Four spins coupled to three boson modes

X and Z are Pauli matrices, a string is a product of them, and a₁, a₂ and a₃ annihilate bosons. Enclose the lowest eigenvalue E₀ of
  (a) H = Z₁Z₄ − Z₂Z₄ − 4X₁ − 3X₂ − 4X₃ − 3X₄ + a₁†a₁ + (a₁ + a₁†)(2Z₁ + 2Z₂ + Z₃ + 2Z₄) + a₂†a₂ + (a₂ + a₂†)(Z₁ + 2Z₃ + 2Z₄) + 2a₃†a₃ + (a₃ + a₃†)(Z₂ + 2Z₃)
  (b) H = −Z₁Z₄ − 2Z₂Z₄ − 3X₁ − 2X₂ − X₃ − 2X₄ + 4a₁†a₁ + (a₁ + a₁†)(2Z₁ + Z₂ + 2Z₃ + 2Z₄) + 2a₂†a₂ + (a₂ + a₂†)(2Z₁ + 2Z₃ + 2Z₄) + a₃†a₃ + (a₃ + a₃†)(−Z₂ + Z₃)
  (c) H = −Z₁Z₄ − Z₂Z₄ − 3X₁ − X₂ − 3X₃ − 2X₄ + 2a₁†a₁ + (a₁ + a₁†)(2Z₁ + Z₂ + 2Z₃ + Z₄) + 2a₂†a₂ + (a₂ + a₂†)(−Z₁ + Z₃ − Z₄) + a₃†a₃ + (a₃ + a₃†)(2Z₂ + Z₃)

Bounds are rounded outwards (lower ones down, upper ones up). Percentages come from the rounded numbers as printed.

(a) A mode of frequency ω that couples to a spin operator Q has ωa†a + (a + a†)Q = ω(a + Q/ω)†(a + Q/ω) − Q²/ω. The first term is nonnegative, and is dropped. Here Q²/ω is
  (2Z₁ + 2Z₂ + Z₃ + 2Z₄)²/1 = 13 + 8Z₁Z₂ + 4Z₁Z₃ + 8Z₁Z₄ + 4Z₂Z₃ + 8Z₂Z₄ + 4Z₃Z₄, for a₁
  (Z₁ + 2Z₃ + 2Z₄)²/1 = 9 + 4Z₁Z₃ + 4Z₁Z₄ + 8Z₃Z₄, for a₂
  (Z₂ + 2Z₃)²/2 = 5/2 + 2Z₂Z₃, for a₃
so H ≥ −49/2 + K, with K = −11Z₁Z₄ − 9Z₂Z₄ − 4X₁ − 3X₂ − 4X₃ − 3X₄ − 8Z₁Z₂ − 8Z₁Z₃ − 6Z₂Z₃ − 12Z₃Z₄. On any set of mutually anticommuting strings P, Σ⟨P⟩² ≤ 1, because the operator Σ⟨P⟩P has the mean Σ⟨P⟩² and squares to that same number. These inequalities can be added with weights. The weighted sets
  3 × {X₁, Z₁Z₂}
  3 × {X₁, Z₁Z₃}
  1 × {X₂, Z₂Z₃}
  1 × {X₃, Z₂Z₃}
  4 × {Z₁Z₄, X₄}
  3 × {Z₂Z₄, X₂}
  4 × {X₃, Z₃Z₄}
add up to 4⟨Z₁Z₄⟩² + 3⟨Z₂Z₄⟩² + 6⟨X₁⟩² + 4⟨X₂⟩² + 5⟨X₃⟩² + 4⟨X₄⟩² + 3⟨Z₁Z₂⟩² + 3⟨Z₁Z₃⟩² + 2⟨Z₂Z₃⟩² + 4⟨Z₃Z₄⟩² ≤ 19. By Cauchy–Schwarz, with each squared coupling divided by its coefficient in that sum,
  ⟨K⟩² ≤ 19·(121/4 + 81/3 + 16/6 + 9/4 + 16/5 + 9/4 + 64/3 + 64/3 + 36/2 + 144/4) = 187283/60,
so E₀ ≥ −80.3694.

For an upper bound, give the spins (⟨Z⟩, ⟨X⟩) = (−1, 0), (−1, 0), (−1, 0), (−1, 0), so that ⟨Q⟩ is −7 for a₁, −5 for a₂ and −3 for a₃. A coherent state with a = −⟨Q⟩/ω adds −⟨Q⟩²/ω, and ⟨H⟩ = (−1)·(−1) − (−1)·(−1) − 49 − 25 − 0.5·9 = −78.5.

Hence −80.3694 ≤ E₀ ≤ −78.5, a gap of 2.4% of the trial energy's depth below the mean over all spin states with no bosons (at 0).

(b) Here Q²/ω is
  (2Z₁ + Z₂ + 2Z₃ + 2Z₄)²/4 = 13/4 + Z₁Z₂ + 2Z₁Z₃ + 2Z₁Z₄ + Z₂Z₃ + Z₂Z₄ + 2Z₃Z₄, for a₁
  (2Z₁ + 2Z₃ + 2Z₄)²/2 = 6 + 4Z₁Z₃ + 4Z₁Z₄ + 4Z₃Z₄, for a₂
  (−Z₂ + Z₃)²/1 = 2 − 2Z₂Z₃, for a₃
so H ≥ −45/4 + K, with K = −7Z₁Z₄ − 3Z₂Z₄ − 3X₁ − 2X₂ − X₃ − 2X₄ − Z₁Z₂ − 6Z₁Z₃ + Z₂Z₃ − 6Z₃Z₄. The weighted sets
  1 × {X₂, Z₁Z₂}
  6 × {X₁, Z₁Z₃}
  1 × {X₂, Z₂Z₃}
  4 × {Z₁Z₄, X₁}
  3 × {Z₁Z₄, X₄}
  3 × {Z₂Z₄, X₂}
  3 × {X₃, Z₃Z₄}
  3 × {X₄, Z₃Z₄}
add up to 7⟨Z₁Z₄⟩² + 3⟨Z₂Z₄⟩² + 10⟨X₁⟩² + 5⟨X₂⟩² + 3⟨X₃⟩² + 6⟨X₄⟩² + ⟨Z₁Z₂⟩² + 6⟨Z₁Z₃⟩² + ⟨Z₂Z₃⟩² + 6⟨Z₃Z₄⟩² ≤ 24. By Cauchy–Schwarz,
  ⟨K⟩² ≤ 24·(49/7 + 9/3 + 9/10 + 4/5 + 1/3 + 4/6 + 1 + 36/6 + 1 + 36/6) = 3204/5,
so E₀ ≥ −36.5641.

For an upper bound, give the spins (⟨Z⟩, ⟨X⟩) = (0.96, 0.28), (0.96, 0.28), (1, 0), (1, 0), so that ⟨Q⟩ is 6.88 for a₁, 5.92 for a₂ and 0.04 for a₃. Then ⟨H⟩ = −0.96 − 2·0.96 − 3·0.28 − 2·0.28 − 0.25·47.3344 − 0.5·35.0464 − 0.0016 = −33.6384.

Hence −36.5641 ≤ E₀ ≤ −33.6384, a gap of 8.7% of the trial energy's depth below the mean over all spin states with no bosons (at 0).

(c) Here Q²/ω is
  (2Z₁ + Z₂ + 2Z₃ + Z₄)²/2 = 5 + 2Z₁Z₂ + 4Z₁Z₃ + 2Z₁Z₄ + 2Z₂Z₃ + Z₂Z₄ + 2Z₃Z₄, for a₁
  (−Z₁ + Z₃ − Z₄)²/2 = 3/2 − Z₁Z₃ + Z₁Z₄ − Z₃Z₄, for a₂
  (2Z₂ + Z₃)²/1 = 5 + 4Z₂Z₃, for a₃
so H ≥ −23/2 + K, with K = −4Z₁Z₄ − 2Z₂Z₄ − 3X₁ − X₂ − 3X₃ − 2X₄ − 2Z₁Z₂ − 3Z₁Z₃ − 6Z₂Z₃ − Z₃Z₄. The weighted sets
  2 × {X₁, Z₁Z₂}
  3 × {X₁, Z₁Z₃}
  1 × {X₂, Z₂Z₃}
  5 × {X₃, Z₂Z₃}
  1 × {Z₁Z₄, X₁}
  3 × {Z₁Z₄, X₄}
  1 × {Z₂Z₄, X₂}
  1 × {Z₂Z₄, X₄}
  1 × {X₃, Z₃Z₄}
add up to 4⟨Z₁Z₄⟩² + 2⟨Z₂Z₄⟩² + 6⟨X₁⟩² + 2⟨X₂⟩² + 6⟨X₃⟩² + 4⟨X₄⟩² + 2⟨Z₁Z₂⟩² + 3⟨Z₁Z₃⟩² + 6⟨Z₂Z₃⟩² + ⟨Z₃Z₄⟩² ≤ 18. By Cauchy–Schwarz,
  ⟨K⟩² ≤ 18·(16/4 + 4/2 + 9/6 + 1/2 + 9/6 + 4/4 + 4/2 + 9/3 + 36/6 + 1) = 405,
so E₀ ≥ −23/2 − 9√5 ≥ −31.6247.

For an upper bound, give the spins (⟨Z⟩, ⟨X⟩) = (0.96, 0.28), (1, 0), (0.96, 0.28), (0.96, 0.28), so that ⟨Q⟩ is 5.8 for a₁, −0.96 for a₂ and 2.96 for a₃. Then ⟨H⟩ = −0.96·0.96 − 0.96 − 3·0.28 − 3·0.28 − 2·0.28 − 0.5·33.64 − 0.5·0.9216 − 8.7616 = −30.164.

Hence −31.6247 ≤ E₀ ≤ −30.164, a gap of 4.8% of the trial energy's depth below the mean over all spin states with no bosons (at 0).